Gap of an XYZ ferromagnet at its factorizing field on the cubic lattice with a site on every edge

Spins ½ sit on the cubic lattice with a site on every edge (each corner site has 6 neighbours; each edge site has 2 neighbours). H sums a term h over the bonds: P + Q, where P projects on |↑↑⟩ − 2|↓↓⟩ and Q on the singlet. Bound the least nonzero level Δ in the limit of large tori.

All bounds are rounded outwards (lower ones down, upper ones up). The percentage width comes from the printed bounds.

In Pauli matrices, h = 1/2 − (9/20)XX′ − (1/20)YY′ − (3/20)(Z + Z′). The two uniform products of |↑⟩ ± (√2/2)|↓⟩ have zero energy, and overlap by 1/3 per site. This H also governs the second moments of a random circuit of Haar gates on sites of dimension 3.

Upper bounds. Call one ground state's spin 0 and the orthogonal spin 1. Then h gives 01 the energy 9/10 and 11 the energy 1/5, with amplitude −1/10 for 01 ↔ 10 and −√2/5 for 01 ↔ 11. Waves of a few flips become orthogonal to both ground states on large tori. One flip spread evenly over all sites costs 3 × 4/5 = 12/5. The normalized uniform waves of one flip on corner sites, one flip on edge sites and two on bonds have the matrix [[27/5,−√3/5,−2√3/5], [−√3/5,9/5,−2/5], [−2√3/5,−2/5,28/5]], whose lowest level gives Δ ≤ 1.71. The best one-flip Bloch wave found gives Δ ≤ 1.77. Bloch waves of all configurations within 1 move of one flip (10 per cell, 0.02 s) give 1.71, and 98.5% of the best one's weight is on single flips. Allowing up to 4 moves gains nothing in the first 3 digits.

Lower bounds come from H² ≥ γH. In H², products of disjoint bonds are ≥ 0, and adjacent ones obey {h,h′} ≥ −c(h + h′), with c set by the worse parity sector of three spins:
on ↑↑↑, ↓↓↑, ↓↑↓, ↑↓↓: h + h′ = [[4,−4,0,−4], [−4,13,−5,0], [0,−5,10,−5], [−4,0,−5,13]]/10, {h,h′} = [[8,−28,40,−28], [−28,80,−65,41], [40,−65,50,−65], [−28,41,−65,80]]/100, c = 3/10
Also h² = h. So each bond is left with γ = 1 − 6 × 0.3 ≈ −0.80, which proves nothing.

Knabe's argument squares the star of bonds at each site, which counts each adjacent pair once and each h² twice. The star of 6 at corner sites has gap ≥ 0.837 and the star of 2 at edge sites has gap 7/10. Then each bond is left with γ = 0.837 + 0.7 − 1, and Δ ≥ 0.537.
The octagons of bonds have gap ≥ 0.891. Square each instead, with weight 1/4 so that no product is overcounted, correct the count of h², and pay c for the adjacent pairs left over. Then each bond is left with γ = 1 × 0.891 − 4 × 0.3 ≈ −0.31, which proves nothing.

A semidefinite program instead splits H² − γH, sharing out its nearby products and each P and Q among clusters so that every cluster's operator is ≥ 0:
clusters added | shapes so far | unknown weights | Δ ≥ | seconds
three connected sites | 2 | 4 | fails (≈ −0.80) | 0.01
a site with its neighbours and all their mutual bonds | 3 | 7 | 0.537 | 0.08
loops of 8 sites | 4 | 15 | 1.29 | 0.5
all connected sets of 4 | 6 | 27 | 1.29 | 0.6
all connected sets of 5 | 12 | 72 | 1.54 | 0.6
Without the products of disjoint bonds, the last row would give 0.539.

So 1.54 ≤ Δ ≤ 1.71, a width of 9.9% of the upper bound.